The transverse-field Ising model on a pentagonal cupola, at Γ = 3

With Pauli matrices on 15 sites, H = C − Γ Σ Xᵢ and C = Σ J ZᵢZⱼ over 25 bonds:
J = −1 on the path 1–2–…–10, the path 11–12–…–15, 1–10, 1–11, 2–11, 3–12, 4–12, 5–13, 6–13, 7–14, 8–14, 9–15, 10–15, 11–15
Bound the lowest energy E₀.

Bounds are rounded outwards (lower ones down, upper ones up), and the values g(b) are rounded down before they are summed. Errors come from the printed bounds.

C is least, −25, in 2 configurations, such as all up. So −25 − 15×3 = −70 ≤ E₀ ≤ −45, the energy with every X = 1. Give each site half of its bonds' energy, of size at most ½Σ|J|. Xᵢ anticommutes with that, so E₀ ≥ −10×√(3² + 1.5²) − 5×√(3² + 2²) ≥ −51.569.

No off-diagonal element is positive, so E₀ ≥ min Hψ/ψ over configurations, for any ψ > 0 (Barta). Take ψ = r^(C/2) with r = 0.8376. If flipping site i raises C by 2bᵢ, then Hψ/ψ = Σ g(bᵢ) with g(b) = −b/2 − 3×0.8376ᵇ, which is at least −3.477 at b = 4, −3.263 at 3, −3.105 at 2, −3.013 at 1, −3 at 0, −3.082 at −1, −3.277 at −2, −3.606 at −3, −4.096 at −4. The worst configuration at each value of C:
C | configurations | down spins of the worst | Hψ/ψ
−25 | 2 | {} | 5g(4) + 10g(3) ≥ −50.015
−19 | 20 | {1} | 4g(4) + 7g(3) + g(2) + 2g(1) + g(−3) ≥ −49.486
−17 | 50 | {11} | 2g(4) + 8g(3) + 2g(2) + 2g(1) + g(−4) ≥ −49.39
−15 | 100 | {1,11} | 2g(4) + 7g(3) + 2g(2) + g(1) + 2g(−1) + g(−2) ≥ −48.459
−13 | 230 | {1,3} | 3g(4) + 5g(3) + 2g(2) + 2g(1) + g(−1) + 2g(−3) ≥ −49.276
−11 | 520 | {3,11} | 2g(4) + 6g(3) + g(2) + 2g(1) + g(0) + g(−1) + g(−3) + g(−4) ≥ −49.447
−9 | 1030 | {11,13} | 6g(3) + 2g(2) + 4g(1) + g(0) + 2g(−4) ≥ −49.032
−7 | 1820 | {1,3,5} | 2g(4) + 3g(3) + 3g(2) + 2g(1) + 2g(−1) + 3g(−3) ≥ −49.066
−5 | 2902 | {3,10,11} | 2g(4) + 4g(3) + 2g(1) + 2g(0) + 2g(−1) + 2g(−3) + g(−4) ≥ −49.504
−3 | 4120 | {3,11,13} | 4g(3) + 2g(2) + 4g(1) + g(−1) + g(−2) + g(−3) + 2g(−4) ≥ −49.471
−1 | 5110 | {3,4,11,13} | 4g(3) + 2g(2) + 2g(1) + 4g(−1) + 3g(−4) ≥ −49.904
1 | 5340 | {1,3,4,11,13} | 3g(3) + 2g(2) + 2g(1) + 4g(−1) + g(−2) + g(−3) + 2g(−4) ≥ −49.428
3 | 4610 | {3,7,11,13} | 2g(3) + g(2) + 4g(1) + g(0) + 2g(−1) + g(−2) + 2g(−3) + 2g(−4) ≥ −49.528
5 | 3304 | {3,4,7,11,13} | 2g(3) + g(2) + 2g(1) + g(0) + 5g(−1) + g(−3) + 3g(−4) ≥ −49.961
7 | 2000 | {3,4,7,8,11,13} | g(3) + g(2) + 2g(1) + 7g(−1) + g(−2) + 3g(−4) ≥ −49.533
9 | 1060 | {3,7,9,11,13} | 4g(1) + 2g(0) + 3g(−1) + g(−2) + 3g(−3) + 2g(−4) ≥ −49.585
11 | 450 | {3,4,7,9,11,13} | 2g(1) + 2g(0) + 6g(−1) + 2g(−3) + 3g(−4) ≥ −50.018
13 | 100 | {3,4,7,8,10,11,13} | g(0) + 9g(−1) + g(−2) + g(−3) + 3g(−4) ≥ −49.909
So Barta's bound is E₀ ≥ −50.018.

The eigenvector certifies −47.48718 ≤ E₀ ≤ −47.48717. It has mean X ≈ 0.93, and weight ≈ 0.0082 on the 2 minima of C. Optimized Barta and Rayleigh bounds, with sizes counted after symmetry, and errors from that upper end relative to the 2.48717 that it gains below −45:
  log ψ ∝ C (1 parameter): −50.012 (102%) and −47.402 (3.4%)
  a weight per bond (4 parameters): −49.604 (85%) and −47.403 (3.4%)
  + ZᵢZⱼ at distance 2 (8 parameters, 0.3 s): −48.433 (38%) and −47.4794 (0.31%)
  + all ZᵢZⱼ (14 parameters, 0.2 s): −47.868 (15%) and −47.4856 (0.063%)
  + any function of each bᵢ (17 parameters, 0.2 s): −47.643 (6.3%) and −47.48667 (0.020%)
Minimizing ⟨H⟩ subject only to ⟨O†O⟩ ≥ 0 needs no enumeration. It gives −47.649 (6.5%; 44 moments) with O spanned by 1 and single Paulis, −47.649 (6.5%; 107 moments) with bond ZZ too and −47.4968 (0.39%; 782 moments, 2 s) with all bond strings.

The two simple lower bounds at other fields, each retuned:
Γ | anticommutation ≥ | r | Barta ≥ | E₀ ≤
0.25 | −25.29 | 0.432 | −25.25 | −25.14
1 | −29.21 | 0.639 | −28.45 | −27.31
10 | −152.11 | 0.9498 | −151.38 | −150.64